Single positivity conditions for spinless fermions on a square pyramid

The c are fermion operators, and n = c†c. There are N particles. Enclose the lowest eigenvalue E₀ of
  (a) H = 2n₁n₂ + 2n₁n₄ + 2n₁n₅ + 2n₂n₃ + 2n₂n₅ + 2n₃n₄ + 2n₃n₅ + 2n₄n₅ − (c†₁c₂ + c†₁c₄ + c†₁c₅ + c†₂c₃ + c†₂c₅ + c†₃c₄ + c†₃c₅ + c†₄c₅ + h.c.); N = 3
  (b) H = 3n₁n₂ + 3n₁n₄ + 3n₁n₅ + 3n₂n₃ + 3n₂n₅ + 3n₃n₄ + 3n₃n₅ + 3n₄n₅ − (c†₁c₂ + c†₁c₄ − c†₁c₅ + c†₂c₃ − c†₂c₅ + c†₃c₄ − c†₃c₅ − c†₄c₅ + h.c.); N = 3

Bounds are rounded outwards (lower ones down, upper ones up). Percentages come from the rounded numbers as printed.

(a) H is unchanged by complex conjugation and the site permutations (1 2 3 4) and (1 3). Average the ground state over the group that these generate, and write ≃ between operators that then have equal means. Then H ≃ −8c†₁c₂ − 8c†₁c₅ + 8n₁n₂ + 8n₁n₅. The aim is to write this as a constant plus positive multiples of operators P with ⟨P⟩ ≥ 0. Below, |A|² is A†A. The standard conditions D, Q and G are A†A for A made of cc, c†c† and c†c, while T1 and T2 are A†A + AA† for ccc and c†cc.

With inequalities on single sites and bonds, the operators are
  P₁ = Σn − 3 ≃ −3 + 4n₁ + n₅ (mean 0)
  P₂ = (1 − n₁)(1 − n₂) = 1 − n₁ − n₂ + n₁n₂ ≃ 1 − 2n₁ + n₁n₂ (Q)
  P₃ = |n₁(1 − n₂) − c†₁c₂|² = n₁ + n₂ − 2n₁n₂ − (c†₁c₂ + h.c.) ≃ 2n₁ − 2c†₁c₂ − 2n₁n₂
  P₄ = n₁n₅ (D)
  P₅ = (1 − n₁)(1 − n₅) = 1 − n₁ − n₅ + n₁n₅ (Q)
  P₆ = |n₁(1 − n₅) − c†₁c₅|² = n₁ + n₅ − 2n₁n₅ − (c†₁c₅ + h.c.) ≃ n₁ + n₅ − 2c†₁c₅ − 2n₁n₅
Then H ≃ 8P₁ + 16P₂ + 4P₃ + 4P₄ + 12P₅ + 4P₆ − 4, so E₀ ≥ −4.

Allowing triangles too, the new operators are
  P₇ = |c†₁ + c†₂ + c†₅|² = 3 − n₁ − n₂ − n₅ − (c†₁c₂ + c†₁c₅ + c†₂c₅ + h.c.) ≃ 3 − 2n₁ − n₅ − 2c†₁c₂ − 4c†₁c₅
  P₈ = n₁n₂n₅ + (1 − n₁)(1 − n₂)(1 − n₅) = 1 − n₁ − n₂ − n₅ + n₁n₂ + n₁n₅ + n₂n₅ ≃ 1 − 2n₁ − n₅ + n₁n₂ + 2n₁n₅ (T1)
Then H ≃ 6P₁ + 8P₂ + 2P₃ + 2P₇ + 4P₈, so E₀ ≥ 0.

For an upper bound, take the state (unnormalized; a ket lists its sites' occupations, and its own creation operators stand in the order of those sites):
  5|11100⟩ + 5|11010⟩ + 2|11001⟩ + 5|10110⟩ − 2|10011⟩ + 5|01110⟩ + 2|01101⟩ + 2|00111⟩ on sites 1, 2, 3, 4 and 5, with ⟨c†₁c₂⟩ = ⟨c†₁c₄⟩ = ⟨c†₂c₃⟩ = ⟨c†₃c₄⟩ = 25/116, ⟨c†₁c₅⟩ = ⟨c†₂c₅⟩ = ⟨c†₃c₅⟩ = ⟨c†₄c₅⟩ = 5/29, ⟨n₁n₂⟩ = ⟨n₁n₄⟩ = ⟨n₂n₃⟩ = ⟨n₃n₄⟩ = 27/58, ⟨n₁n₅⟩ = ⟨n₂n₅⟩ = ⟨n₃n₅⟩ = ⟨n₄n₅⟩ = 2/29
This gives −8·(25/116) − 8·(5/29) = −90/29 from the hopping and 8·(27/58) + 8·(2/29) = 124/29 from the interaction. So ⟨H⟩ = 34/29 ≤ 1.1725.

Hence 0 ≤ E₀ ≤ 1.1725, a gap of 38% of the energy that the trial state gains by hopping (3.103). Numerically (uncertified) E₀ ≈ 1.1716, so the lower bound has over 99% of the slack.

(b) Average as before. Then H ≃ −8c†₁c₂ + 8c†₁c₅ + 12n₁n₂ + 12n₁n₅.

With inequalities on single sites and bonds, the operators are
  P₁ = Σn − 3 ≃ −3 + 4n₁ + n₅ (mean 0)
  P₂ = (1 − n₁)(1 − n₂) = 1 − n₁ − n₂ + n₁n₂ ≃ 1 − 2n₁ + n₁n₂ (Q)
  P₃ = |n₁(1 − n₂) − c†₁c₂|² = n₁ + n₂ − 2n₁n₂ − (c†₁c₂ + h.c.) ≃ 2n₁ − 2c†₁c₂ − 2n₁n₂
  P₄ = n₁n₅ (D)
  P₅ = (1 − n₁)(1 − n₅) = 1 − n₁ − n₅ + n₁n₅ (Q)
  P₆ = |n₁(1 − n₅) + c†₁c₅|² = n₁ + n₅ − 2n₁n₅ + (c†₁c₅ + h.c.) ≃ n₁ + n₅ + 2c†₁c₅ − 2n₁n₅
Then 3H ≃ 32P₁ + 60P₂ + 12P₃ + 16P₄ + 44P₅ + 12P₆ − 8, so E₀ ≥ −8/3 ≥ −2.6667.

Allowing triangles too, the new operators are
  P₇ = |c†₁ + c†₂ − c†₅|² = 3 − n₁ − n₂ − n₅ − (c†₁c₂ − c†₁c₅ − c†₂c₅ + h.c.) ≃ 3 − 2n₁ − n₅ − 2c†₁c₂ + 4c†₁c₅
  P₈ = n₁n₂n₅ + (1 − n₁)(1 − n₂)(1 − n₅) = 1 − n₁ − n₂ − n₅ + n₁n₂ + n₁n₅ + n₂n₅ ≃ 1 − 2n₁ − n₅ + n₁n₂ + 2n₁n₅ (T1)
Then H ≃ 8P₁ + 10P₂ + 2P₃ + 2P₇ + 6P₈ + 2, so E₀ ≥ 2.

For an upper bound, take the state:
  3|11100⟩ + 3|11010⟩ − |11001⟩ + 3|10110⟩ + |10011⟩ + 3|01110⟩ − |01101⟩ − |00111⟩ on sites 1, 2, 3, 4 and 5, with ⟨c†₁c₂⟩ = ⟨c†₁c₄⟩ = ⟨c†₂c₃⟩ = ⟨c†₃c₄⟩ = 9/40, ⟨c†₁c₅⟩ = ⟨c†₂c₅⟩ = ⟨c†₃c₅⟩ = ⟨c†₄c₅⟩ = −3/20, ⟨n₁n₂⟩ = ⟨n₁n₄⟩ = ⟨n₂n₃⟩ = ⟨n₃n₄⟩ = 19/40, ⟨n₁n₅⟩ = ⟨n₂n₅⟩ = ⟨n₃n₅⟩ = ⟨n₄n₅⟩ = 1/20
This gives −8·(9/40) + 8·(−3/20) = −3 from the hopping and 12·(19/40) + 12·(1/20) = 63/10 from the interaction. So ⟨H⟩ = 33/10 = 3.3.

Hence 2 ≤ E₀ ≤ 3.3, a gap of 43% of the energy that the trial state gains by hopping (3). Numerically E₀ ≈ 3.2984, so the lower bound has over 99% of the slack.